Consistent marginals for a spin-½ chain with XIX, XYY and ZYY terms

Each site n ∈ ℤ has a spin ½, with Pauli matrices Xₙ, Yₙ, Zₙ, and

H = Σₙ [XₙXₙ₊₂ − 2 XₙYₙ₊₁Yₙ₊₂ + ZₙYₙ₊₁Yₙ₊₂].

Bound the ground-state energy per site, e, by requiring a cluster's density matrix to look translation invariant.

Gaps and percentages come from the printed, rounded numbers, unless stated otherwise.

On sites 1…5, sharing each term equally among its copies gives

K = (1/3) (X₁X₃ + X₂X₄ + X₃X₅ + Z₁Y₂Y₃ + Z₂Y₃Y₄ + Z₃Y₄Y₅) − (2/3) (X₁Y₂Y₃ + X₂Y₃Y₄ + X₃Y₄Y₅),

whose translates add up to H. The lowest of the 32 levels of K is −1.7202. The lowest is a root of 81λ⁴ − 360λ² + 356. So e ≥ −1.721 (bounds are verified and rounded outwards). Averaged over translations, the true state has the same reduced density matrix (marginal) on sites 1…4 and on 2…5, and minimizing ⟨K⟩ under that condition raises the bound to −1.609. To see what matters, each row below requires one more operator to have the same mean on all its copies in the cluster. Each was picked for its gain and simplicity, from up to 13 tried at that step.

operator | copies' means in the previous optimal density matrix | e ≥ | part of the full gain so far | lost if only this row is dropped (from unrounded values)
XₙXₙ₊₂ | −0.74, −0.55, −0.55 | −1.690 | 28% | 32%
ZₙYₙ₊₁Yₙ₊₂ | −0.20, −0.34, −0.34 | −1.680 | 37% | 11%
ZₙZₙ₊₃ | −0.119, −0.066 | −1.678 | 38% | 2%
ZₙZₙ₊₁Xₙ₊₂ | 0.00, −0.27, −0.32 | −1.677 | 39% | 5%
ZₙXₙ₊₁Zₙ₊₂Zₙ₊₃ | −0.57, −0.14 | −1.675 | 41% | under 0.1%
YₙYₙ₊₃ | 0.29, −0.42 | −1.673 | 43% | 2%
XₙZₙ₊₁ | 0.004, 0.12, 0.05, −0.04 | −1.672 | 44% | 0.8%

The multipliers of these conditions add terms that cancel between translates. Rounded, they give the certificate

K′ = 0.03 X₁X₃ + 0.67 X₂X₄ + 0.3 X₃X₅ − 0.665 X₁Y₂Y₃ − 0.67 X₂Y₃Y₄ − 0.665 X₃Y₄Y₅ + 0.5 Z₁Y₂Y₃ + 0.155 Z₂Y₃Y₄ + 0.345 Z₃Y₄Y₅ − 0.055 Z₁Z₄ + 0.055 Z₂Z₅ + 0.055 Z₁Z₂X₃ − 0.055 Z₃Z₄X₅ + 0.005 Y₁Y₄ − 0.005 Y₂Y₅ − 0.005 X₁Z₂ + 0.015 X₂Z₃ − 0.01 X₄Z₅.

The multiplier of ZₙXₙ₊₁Zₙ₊₂Zₙ₊₃ rounds to zero. The lowest of the 32 levels of K′ is −1.6735. So e ≥ −1.674. The last row's −1.672 uses the multipliers before rounding, and the full −1.609 uses all the conditions, in separate certificates.

Matrix-product states of bond dimension χ give e ≤ −1.471 (χ = 2), −1.499 (χ = 4) and −1.502 (χ = 8 to 32). The best product state found has −1.249, so the correlation energy is about 0.253. The table's three lower bounds impose no condition, equal means for the terms of H, and equal marginals. The gap from the third to −1.502 is given relative to the correlation energy.

cluster | states | no condition | terms of H | marginals | gap | time
1, 2, 3 | 8 | −2.829 | −2.829 | −2.829 | 525% | 0.01 s
1…4 | 16 | −1.967 | −1.967 | −1.957 | 180% | 0.01 s
1…5 | 32 | −1.721 | −1.680 | −1.609 | 42% | 0.02 s
1…6 | 64 | −1.766 | −1.659 | −1.578 | 30% | 0.09 s
1…7 | 128 | −1.674 | −1.603 | −1.545 | 17% | 2 s

Hence −1.545 ≤ e ≤ −1.502. The lower bound comes from the marginals on sites 1…7, by a separate certificate that is not printed. On sites 1…7, operators outside H close 57% of the gap left at −1.603.

uncertified mean | optimum on 5 spins | on 7 | trial state
XₙXₙ₊₂ | −0.588 | −0.616 | −0.660
XₙYₙ₊₁Yₙ₊₂ | 0.371 | 0.352 | 0.331
ZₙYₙ₊₁Yₙ₊₂ | −0.279 | −0.224 | −0.180
ZₙZₙ₊₃ | −0.057 | −0.031 | −0.019
ZₙZₙ₊₁Xₙ₊₂ | −0.263 | −0.303 | −0.303
ZₙXₙ₊₁Zₙ₊₂Zₙ₊₃ | −0.083 | −0.061 | −0.038
YₙYₙ₊₃ | −0.002 | −0.002 | 0.0002
XₙZₙ₊₁ | 0.060 | 0.043 | 0.028

The optimum has entropy 2.30 bits on sites 1…5 but 2.57 on 1…4, a drop that no translation-invariant state can have. On 1…7 the drop is 0.32 bits.

With coefficient g on O = ZₙYₙ₊₁Yₙ₊₂, equal marginals within sites 1…6 and freshly optimized trial states with χ ≤ 16 give:

g | e ≥ | e ≤ | product state | gap | ⟨O⟩ at the optimum | in the trial state
0.25 | −1.449 | −1.416 | −1.222 | 17% | −0.085 | −0.047
0.5 | −1.478 | −1.434 | −1.227 | 21% | −0.145 | −0.093
1 | −1.578 | −1.502 | −1.249 | 30% | −0.258 | −0.180
1.5 | −1.737 | −1.612 | −1.289 | 39% | −0.373 | −0.256
2 | −1.941 | −1.756 | −1.352 | 46% | −0.437 | −0.318